BC₆⁴⁰⁺ as a centred octahedron: a two-sided bound from Temple's inequality, with the next level bounded by Sturmians

An electron moves around these fixed nuclei, with positions (x, y, z) in bohr:
  1: charge 5 at (0, 0, 0)
  2: charge 6 at (0.2, 0, 0)
  3: charge 6 at (0, 0.2, 0)
  4: charge 6 at (−0.2, 0, 0)
  5: charge 6 at (0, −0.2, 0)
  6: charge 6 at (0, 0, 0.2)
  7: charge 6 at (0, 0, −0.2)
E is the ground-state energy. In atomic units, without the constant repulsion between the nuclei, H = −∇²/2 + V, where V is the sum over the nuclei of −(charge)/(distance from the nucleus). Write Δ for ∇².
A variational calculation with many Gaussians gives E ≈ −176.48 (computed). It guides the search, but the proof does not rely on it. The task is to bound E from both sides, without a basis set. Proved bounds are rounded outwards at each step, and the window comes from the printed bounds.

Let E₁ be the next level among states that are even in x, y and z, as the lowest one is. On these states (H − E)(H − E₁) ≥ 0, as no level lies between. For a trial state with mean ⟨H⟩ < E₁ and variance σ² = ⟨H²⟩ − ⟨H⟩², that gives
  ⟨H⟩ − σ²/(E₁ − ⟨H⟩) ≤ E ≤ ⟨H⟩ (Temple's inequality).
E₁ may be replaced by a proved lower bound that is still above ⟨H⟩, but not by a variational estimate, which is too high. So first bound E₁ from below.

Let T = (k² − ∇²)/2. By the Birman–Schwinger principle, H has as many levels below −k²/2 as −kT⁻¹V has eigenvalues above k. For one nucleus of charge Z, that operator's eigenvalues are Z/n, and its eigenfunctions are the Sturmians of shell n, which are hydrogen-like orbitals that all have the exponent k. Keep the shells n ≤ N on each nucleus, and raise its other eigenvalues to Z/(N + 1). In the inner product ⟨f|T|g⟩, that gives
  −kT⁻¹V ≤ C + F,
where the number C is the sum of Z/(N + 1) over the nuclei, and F is the sum of Z(1/n − 1/(N + 1)) times the projection on each shell that is kept. F has finite rank, so its eigenvalues are those of a small matrix of the Sturmians' overlaps. These are polynomials times exponentials, such as (1 + kR) exp(−kR) for two 1s Sturmians a distance R apart. If C plus F's second largest eigenvalue on these states is at most k, then E₁ ≥ −k²/2. Each step tries one more shell on each group of nuclei, up to N = 3, and keeps the best if it gains enough. Here are the smallest such k, rounded up, as shells are added, where N is listed for the groups of nuclei {1} and {2, 3, 4, 5, 6, 7}:
  N | size of the matrix | C | k | F's two largest eigenvalues | −k²/2, rounded down
  1, 1 | 4 | 20.500 | 23.5 | 3.277, 2.943 | −277
  2, 1 | 5 | 19.667 | 22.6 | 3.766, 2.929 | −256
  1, 2 | 10 | 14.500 | 18.4 | 5.687, 3.810 | −170 (kept)
  2, 2 | 11 | 13.667 | 17.5 | 6.761, 3.773 | −154
  1, 3 | 22 | 11.500 | 15.9 | 9.467, 4.394 | −127 (kept)
  2, 3 | 23 | 10.667 | 15.1 | 10.849, 4.374 | −115 (kept)
One more step, not shown, raises the bound by less than 5% of its distance from the computed E, so it is not kept. At k = 15.1, the condition was verified in interval arithmetic, which proves E₁ ≥ −115.

Terms that are alike share a coefficient, and are written as sums:
  Σ is over all the nuclei
  Σ_A is over nucleus 1
  Σ_K is over the pairs (1, 2), (1, 3), (1, 4), (1, 5), (1, 6) and (1, 7), 0.20 apart
  Σ_L is over the pairs (2, 3), (2, 5), (2, 6), (2, 7), (3, 4), (3, 6), (3, 7), (4, 5), (4, 6), (4, 7), (5, 6) and (5, 7), 0.28 apart
  Σ_T is over the triples (1, 2, 3), (1, 2, 5), (1, 2, 6), (1, 2, 7), (1, 3, 4), (1, 3, 6), (1, 3, 7), (1, 4, 5), (1, 4, 6), (1, 4, 7), (1, 5, 6) and (1, 5, 7)
  Σ_U is over the triples (2, 3, 6), (2, 3, 7), (2, 5, 6), (2, 5, 7), (3, 4, 6), (3, 4, 7), (4, 5, 6) and (4, 5, 7)
Inside a sum, a, b and d are the electron's distances from the first, second and third nucleus. So |∇a| = 1 and Δa = 2/a, and c = ∇a·∇b is the cosine of the angle between the directions to the two nuclei. Also r² = x² + y² + z².

Now take ψ = P, with P a combination of Slater-like functions, so that Hψ = VP − ΔP/2. The variance is the mean square of Hψ/ψ − ⟨H⟩, the deviation of the local energy. The tables of regions show where that is large, but do not steer the search. Each round scans a fixed list of functions, with exponents and constants sized from the variational calculation, skipping any that are nearly combinations of those in use. Of the candidates that do not raise ⟨H⟩ too far, it keeps the one that gives the least σ². The others shown are sampled afterwards, favouring a low σ² or ⟨H⟩ but leaving out near-ties with the one kept. These rounds are only computed, and the last state is then treated rigorously.

Using the computed E, draw an exponent at random near 0.9√(−2E), and round it. Start with equal orbitals on all the nuclei, P = Σ(exp(−16a)).
Then ⟨H⟩ ≈ −156 and σ² ≈ 13000. Temple's correction is about 13000/41 ≈ 320.

Round 1. The variance comes from these regions:
  region | probability | share of σ² | mean deviation there
  within 0.05 of nucleus 1 | 3% | 10% | 90
  within 0.05 of nucleus 2, 3, 4, 5, 6 or 7 | 12% | 75% | 190
  elsewhere | 85% | 15% | −30
Some of the candidates have these Laplacians:
  f = Σ_A(a exp(−16a)), Δf = Σ_A((2/a − 64 + 256a) exp(−16a)).
  f = exp(−16√(0.05 + r²)), Δf = (256r²/(0.05 + r²) + 16r²/((0.05 + r²)√(0.05 + r²)) − 48/√(0.05 + r²)) exp(−16√(0.05 + r²)).
  f = exp(−30√(0.05 + r²)), Δf = (900r²/(0.05 + r²) + 30r²/((0.05 + r²)√(0.05 + r²)) − 90/√(0.05 + r²)) exp(−30√(0.05 + r²)).
  f = Σ_K(exp(−8a − 8b)/(a + b)), Δf = Σ_K((−16/(a(a + b)) − 16/(b(a + b)) + 128(1 + c)/(a + b) − 2/(a(a + b)²) − 2/(b(a + b)²) + 32(1 + c)/(a + b)² + 4(1 + c)/(a + b)³) exp(−8a − 8b)).
  f = exp(−16√(0.02 + r²)), Δf = (256r²/(0.02 + r²) + 16r²/((0.02 + r²)√(0.02 + r²)) − 48/√(0.02 + r²)) exp(−16√(0.02 + r²)).
With the coefficients that minimize σ² for each of the 80 candidates, the results include:
  function | its coefficient | ⟨H⟩ | σ²
  Σ_A(a exp(−16a)) | 32 | −172.97 | 3550
  Σ_T((a + b + d) exp(−5.4a − 5.4b − 5.4d)) | 9.3 | −174.94 | 148
  exp(−16√(0.05 + r²)) | 120 | −176.31 | 151
  Σ_T(exp(−5.4a − 5.4b − 5.4d)) | 12 | −176.11 | 71.3
  exp(−30√(0.05 + r²)) | 3400 | −167.62 | 1880
  Σ_K(exp(−8a − 8b)/(a + b)) | 1.7 | −165.51 | 7940
  exp(−16√(0.02 + r²)) | 41 | −174.98 | 478
Keep Σ_T(exp(−5.4a − 5.4b − 5.4d)). Rounded, P = Σ(exp(−16a)) + 12 Σ_T(exp(−5.4a − 5.4b − 5.4d)).
Then ⟨H⟩ ≈ −176.1 and σ² ≈ 71. Temple's correction is about 71/61 ≈ 1.2.

Round 2. The variance comes from these regions:
  region | probability | share of σ² | mean deviation there
  within 0.05 of nucleus 1 | 5% | 59% | 21
  within 0.05 of nucleus 2, 3, 4, 5, 6 or 7 | 4% | 5% | −7
  elsewhere | 91% | 36% | −1
Some of the candidates have these Laplacians:
  f = Σ_L(exp(−15a − 15b)), Δf = Σ_L((−30/a − 30/b + 450 + 450c) exp(−15a − 15b)).
  f = Σ_L(exp(−8a − 8b)), Δf = Σ_L((−16/a − 16/b + 128 + 128c) exp(−8a − 8b)).
  f = Σ_L(ab exp(−15a − 15b)), Δf = Σ_L((2a/b + 2b/a − 30a(2 + c) − 30b(2 + c) + 2c + 450ab(1 + c)) exp(−15a − 15b)).
  f = Σ_K(a² exp(−16b)), Δf = Σ_K((6 − 32a²/b + 256a² − 64ac) exp(−16b)).
  f = r² exp(−16√(0.02 + r²)), Δf = (6 + 256r⁴/(0.02 + r²) + 16r⁴/((0.02 + r²)√(0.02 + r²)) − 112r²/√(0.02 + r²)) exp(−16√(0.02 + r²)).
With the coefficients that minimize σ² for each of the 79 candidates, the results include:
  function | its coefficient | ⟨H⟩ | σ²
  Σ_L(exp(−15a − 15b)) | 12 | −176.112 | 61.3
  Σ_L(exp(−8a − 8b)) | 5.3 | −176.462 | 9.17
  Σ_L(ab exp(−15a − 15b)) | 440 | −176.387 | 44.6
  Σ_K(a² exp(−16b)) | 46 | −176.257 | 51.2
  Σ_U(exp(−5.4a − 5.4b − 5.4d)) | 7.0 | −176.459 | 8.41
  r² exp(−16√(0.02 + r²)) | 440 | −176.391 | 39.4
Keep Σ_U(exp(−5.4a − 5.4b − 5.4d)). Rounded, P = Σ(exp(−16a)) + 8 Σ_T(exp(−5.4a − 5.4b − 5.4d)) + 7 Σ_U(exp(−5.4a − 5.4b − 5.4d)).
Then ⟨H⟩ ≈ −176.46 and σ² ≈ 8.6. Temple's correction is about 8.6/61 ≈ 0.14.

Round 3. The variance comes from these regions:
  region | probability | share of σ² | mean deviation there
  within 0.05 of nucleus 1 | 4% | 9% | −1.8
  within 0.05 of nucleus 2, 3, 4, 5, 6 or 7 | 4% | 27% | 1
  in between | 92% | 63% | within ±0.05
  over 0.3 from every nucleus | under 0.5% | 1% | 7
Some of the candidates have these Laplacians:
  f = Σ_L(b exp(−16a) + a exp(−16b)), Δf = Σ_L((2/b − 32b/a + 256b − 32c) exp(−16a) + (2/a − 32a/b + 256a − 32c) exp(−16b)).
  f = Σ_L((a² − b²) exp(−30a) + (b² − a²) exp(−30b)), Δf = Σ_L((−180a + 60b²/a + 900a² − 900b² + 120bc) exp(−30a) + (60a²/b − 180b − 900a² + 120ac + 900b²) exp(−30b)).
  f = Σ_L(exp(−8a − 8b)/(a + b)), Δf = Σ_L((−16/(a(a + b)) − 16/(b(a + b)) + 128(1 + c)/(a + b) − 2/(a(a + b)²) − 2/(b(a + b)²) + 32(1 + c)/(a + b)² + 4(1 + c)/(a + b)³) exp(−8a − 8b)).
  f = Σ_L(exp(−20a − 20b)), Δf = Σ_L((−40/a − 40/b + 800 + 800c) exp(−20a − 20b)).
With the coefficients that minimize σ² for each of the 76 candidates, the results include:
  function | its coefficient | ⟨H⟩ | σ²
  Σ_L(b exp(−16a) + a exp(−16b)) | 2.4 | −176.465 | 5.31
  Σ_L((a² − b²) exp(−30a) + (b² − a²) exp(−30b)) | 0.21 | −176.463 | 8.12
  Σ_L(exp(−8a − 8b)/(a + b)) | −0.37 | −176.472 | 3.83
  Σ_L(exp(−20a − 20b)) | −17 | −176.477 | 2.79
Keep Σ_L(exp(−20a − 20b)). Rounded, P = Σ(exp(−16a)) + 6.2 Σ_T(exp(−5.4a − 5.4b − 5.4d)) + 6.4 Σ_U(exp(−5.4a − 5.4b − 5.4d)) − 17 Σ_L(exp(−20a − 20b)).
Then ⟨H⟩ ≈ −176.476 and σ² ≈ 2.8. Temple's correction is about 2.8/61 ≈ 0.046.
One more round finds a smaller σ², but it is below the search's preset floor on σ², so that state is not kept, and the search stops.

For the last state kept, integration with interval arithmetic on boxes, with separate bounds at the nuclei and far away, gives −176.4799 ≤ ⟨H⟩ ≤ −176.4724 and σ² ≤ 2.81. Temple's correction is at most 2.81/61.4 ≤ 0.0458, which proves −176.5257 ≤ E ≤ −176.4724, a window of 0.053.